A donor with 23 nuclei, in a field

An electron spin 1/2 has H = 100 Sᶻ + Σ A S·I (model values, MHz) with 1 × ⁷⁵As (I = 3/2, A = 40), 4 × ²⁹Si (I = 1/2, A = 15), 6 × ²⁹Si (I = 1/2, A = 10) and 12 × ²⁹Si (I = 1/2, A = 2). Bound the lowest energy E at M = Sᶻ + Σ Iᶻ = −5, 0 and 7.

Bounds are rounded outwards (lower ones down, upper ones up), and the pieces' minima and the coefficients in Hψ/ψ are rounded down. Gains and percentages come from the printed bounds.

A star of bonds has no sign problem, so by Perron–Frobenius each group's total spin K is maximal in the lowest state, K = (3/2, 2, 3, 6). Give each a piece A S·K + βSᶻ − μm, with m = Sᶻ + Kᶻ. These sum to H − μM if Σβ = 100 + 3μ, and then E ≥ μM + the sum of their minima. Their lower Breit–Rabi levels are −A/4 − μm − ½√(A²(K+½)² + 2Aβm + β²), or AK/2 ± β/2 − μm in the stretched states m = ±(K+½). With μ = 0, β = (65, 23, 12, 0) gives E ≥ −72.899 − 31.000 − 24.687 − 7.000 = −135.586 at every M.

Barta's bound is E ≥ min Hψ/ψ for any ψ > 0, with the off-diagonal elements made negative. View a group as 2K qubits with n up, and take ψ = Π zⁿ. To the diagonal energy, flip-flops add −Σ|A|z(2K − n)/2 with the electron up, and −Σ|A|n/(2z) with it down.

M = −5. The basis state Sᶻ = −1/2, Kᶻ = (3/2, 2, −2, −6) gives E ≤ −(100 + 40×3/2 + 15×2 − 10×2 − 2×6)/2 = −79. With μ = −4 the minima are:
  A = 40, β = 18, at m = 1: −10 + 4 − ½√(80² + 1440 + 18²) ≥ −51.178
  A = 15, β = 24, at m = 1/2: −3.75 + 2 − ½√(37.5² + 360 + 24²) ≥ −25.949
  A = 10, β = 34, at m = −1/2: −2.5 − 2 − ½√(35² − 340 + 34²) ≥ −27.089
  A = 2, β = 12, at m = −13/2 (stretched): 6 − 6 − 26 ≥ −26.000
So E ≥ −51.178 − 25.949 − 27.089 − 26.000 + 20 = −110.216. With z = (1.4, 1.4, 0.62, 0.083), Hψ/ψ is at least:
  electron up, Σn = 7: −161.596 + 48n₁ + 18n₂ + 8.1n₃ + 1.083n₄, least at (0, 0, 0, 7): −154.015
  electron down, Σn = 8: 16 − 34.286n₁ − 12.858n₂ − 13.065n₃ − 13.049n₄, least at (3, 0, 5, 0): −152.183
So E ≥ −154.015 by Barta. Diagonalizing 195 states certifies [−94.880, −94.879], with ⟨Kᶻ⟩ ≈ (1.05, 0.73, −0.51, −5.92).

M = 0. The basis state Sᶻ = −1/2, Kᶻ = (3/2, 2, 3, −6) gives E ≤ −(100 + 40×3/2 + 15×2 + 10×3 − 2×6)/2 = −104. With μ = −2 the minima are:
  A = 40, β = 42, at m = 1: −10 + 2 − ½√(80² + 3360 + 42²) ≥ −61.675
  A = 15, β = 13, at m = 3/2: −3.75 + 3 − ½√(37.5² + 585 + 13²) ≥ −23.990
  A = 10, β = 20, at m = 5/2: −2.5 + 5 − ½√(35² + 1000 + 20²) ≥ −23.118
  A = 2, β = 19, at m = −11/2: −0.5 − 11 − ½√(13² − 418 + 19²) ≥ −16.792
So E ≥ −61.675 − 23.990 − 23.118 − 16.792 = −125.575. With z = (1.5, 1.5, 1.5, 1), Hψ/ψ is at least:
  electron up, Σn = 12: −208 + 50n₁ + 18.75n₂ + 12.5n₃ + 2n₄, least at (0, 0, 0, 12): −184
  electron down, Σn = 13: 16 − 33.334n₁ − 12.5n₂ − 8.334n₃ − 2n₄, least at (3, 4, 6, 0): −184.006
So E ≥ −184.006 by Barta. Diagonalizing 278 states certifies [−112.0154, −112.0153], with ⟨Kᶻ⟩ ≈ (1.46, 1.98, 2.97, −5.96).

M = 7. The basis state Sᶻ = −1/2, Kᶻ = (3/2, 2, 3, 1) gives E ≤ −(100 + 40×3/2 + 15×2 + 10×3 + 2×1)/2 = −111. With μ = −0.7 the minima are:
  A = 40, β = 54.9, at m = 1: −10 + 0.7 − ½√(80² + 4392 + 54.9²) ≥ −68.050
  A = 15, β = 19, at m = 3/2: −3.75 + 1.05 − ½√(37.5² + 855 + 19²) ≥ −28.304
  A = 10, β = 9, at m = 5/2: −2.5 + 1.75 − ½√(35² + 450 + 9²) ≥ −21.703
  A = 2, β = 15, at m = 3/2: −0.5 + 1.05 − ½√(13² + 90 + 15²) ≥ −10.450
So E ≥ −68.050 − 28.304 − 21.703 − 10.450 − 4.9 = −133.407. With z = (2.06, 2.96, 4.95, 28.7), Hψ/ψ is at least:
  electron up, Σn = 19: −721.3 + 61.2n₁ + 29.7n₂ + 29.75n₃ + 29.7n₄, least at (0, 4, 3, 12): −156.85
  electron down, Σn = 20: 16 − 29.709n₁ − 10.034n₂ − 6.011n₃ − 1.035n₄, least at (3, 4, 6, 7): −156.574
So E ≥ −156.85 by Barta. Diagonalizing 121 states certifies [−118.839, −118.838], with ⟨Kᶻ⟩ ≈ (1.46, 1.97, 2.95, 1.08).

Each bound's distance from the upper end of E's enclosure, relative to that end's gain below the basis state. The last two bounds optimize a log ψ that is quadratic in the n's:
M | gain | pieces | Barta | quadratic, lower | quadratic, upper
−5 | 15.879 | 96.6% | 372% | −97.50 (17%) | −94.786 (0.59%)
0 | 8.0153 | 169% | 898% | −114.31 (29%) | −112.0136 (0.021%)
7 | 7.838 | 186% | 485% | −121.19 (30%) | −118.826 (0.15%)